Random isotopes in a harmonic honeycomb lattice: the zero-point energy

Atoms of mass 1 (A) and 2 (B) on an infinite honeycomb lattice with alternating A and B atoms move in two dimensions. A spring along the unit vector d costs ½K(d·(x_i − x_j))², with K = 4 to first neighbours (3/2 springs per atom) and K = 1 to second neighbours (3 springs per atom). Independently, with probability 3/4, each A atom has its mass multiplied by 1/4.
Bound the quantum ground-state energy per atom, e, with ħ = 1.

Bounds and ranges, including those in percent, are rounded outwards (lower ends down, upper ends up). Gaps and other percentages come from the printed bounds.

Let ξ = 1 or 4 be the factor on an A atom's inverse mass, so that ξ_k = ⟨ξᵏ⟩ = 13/4, 49/4, 193/4, 769/4. With D the force-constant matrix in mass-weighted coordinates, e = ½ tr √D per atom. This is 2.40255 to 2.40292 if every ξ = 1, and 3.85910 to 3.86023 if every ξ = 4. It is jointly concave in the ξ's and, as a trace norm, jointly convex in their square roots. By Jensen's inequality, the uniform crystal with ξ = 13/4 gives e ≤ 3.5704, and that with ξ = 49/16 = ⟨√ξ⟩² gives e ≥ 3.4920. With Φ the force constants, D has the spectrum of D′ = √Φ M⁻¹ √Φ, which is linear in the ξ's. Raising one ξ lowers D′^(−1/2), and with it the slope of e in any other, so e is also concave in the probability. Two pure domains thus give e ≥ 1/4 × 2.40255 + 3/4 × 3.85910 ≥ 3.4949.

At most μ₀ = 2 modes per atom can have ω > 0. The moments μ_k = tr Dᵏ per atom are sums over closed walks on the atoms. Staying has the matrix weight Σ K ddᵀ/m, and stepping along a spring −K ddᵀ/m. Using one A atom j times brings a factor ξ_j:
μ₁ = 9/2 + 9ξ₁ = 135/4
μ₂ = 21 + 24ξ₁ + 81ξ₂ + 3ξ₁² = 17967/16
μ₃ = 3243/32 + (297/2)ξ₁ + 324ξ₂ − 27ξ₁² + 729ξ₃ + 81ξ₁ξ₂ + ¾ξ₁³ = 10929303/256
μ₄ = 32247/64 + (1683/2)ξ₁ + 2070ξ₂ − 12ξ₁² + 3888ξ₃ − 504ξ₁ξ₂ − 18ξ₁³ + 6561ξ₄ + 972ξ₁ξ₃ + 489ξ₂² + 39ξ₁²ξ₂ + ¾ξ₁⁴ ≈ 1687667

Now 2e sums ω over the modes, and μ_k sums ω²ᵏ. By Hölder's inequality, e ≤ ½√(μ₀μ₁) ≤ 4.1080 and e ≥ ½√(μ₁³/μ₂) ≥ 2.9255. Polynomials that are nonnegative for ω ≥ 0 and have no odd power beyond ω, summed over the modes, do better:
(ω − 2)²(ω − 6)²(ω² + 16ω + 76) = ω⁶ − 92ω⁴ + 3760ω² − 12288ω + 10944 ≥ 0, so 24576e ≤ 10944μ₀ + 3760μ₁ − 92μ₂ + μ₃, or e ≤ 3.5877.
ω(ω − 4)²(ω − 6)²(31ω³ + 620ω² + 4444ω + 12000) = 31ω⁸ − 3368ω⁶ + 137968ω⁴ − 3200256ω² + 6912000ω ≥ 0, so 13824000e ≥ 3200256μ₁ − 137968μ₂ + 3368μ₃ − 31μ₄, or e ≥ 3.2226.

Such polynomials with n double roots need the moments up to μ_2n, and the best roots are Gauss nodes. The moments are exact, from an expansion in the fluctuations of ξ with the listed number of terms.
n | μ_2n/μ_(2n−1) | terms | e ≥ | e ≤ | gap/upper bound | seconds from n − 1 to n
2 | 39.5 | 1785 | 3.267 | 3.582 | 8.8% | 0.008
3 | 41.0 | 12852 | 3.391 | 3.537 | 4.1% | 0.03
4 | 42.1 | 85800 | 3.436 | 3.513 | 2.2% | 0.2
5 | 42.9 | 549303 | 3.465 | 3.507 | 1.2% | 1
6 | 43.5 | 3406899 | 3.4728 | 3.5021 | 0.84% | 14
The moments haven't caught up with the lower bound from uniform crystals, and 3.4949 ≤ e ≤ 3.5021.

The random mixture lies at most 0.21% above two pure domains. At other probabilities, with n = 5 or the domains for the lower bound:
probability | μ₁ | μ₂ | e ≥ | e ≤ | excess over domains
0.1 | 16.2 | 259.77 | 2.5482 (domains) | 2.5560 | at most 0.31%
0.25 | 20.25 | 456.9375 | 2.7666 (domains) | 2.7772 | at most 0.38%
0.5 | 27 | 788.25 | 3.1308 (domains) | 3.1434 | at most 0.41%
0.9 | 37.8 | 1325.37 | 3.7134 (domains) | 3.7239 | at most 0.29%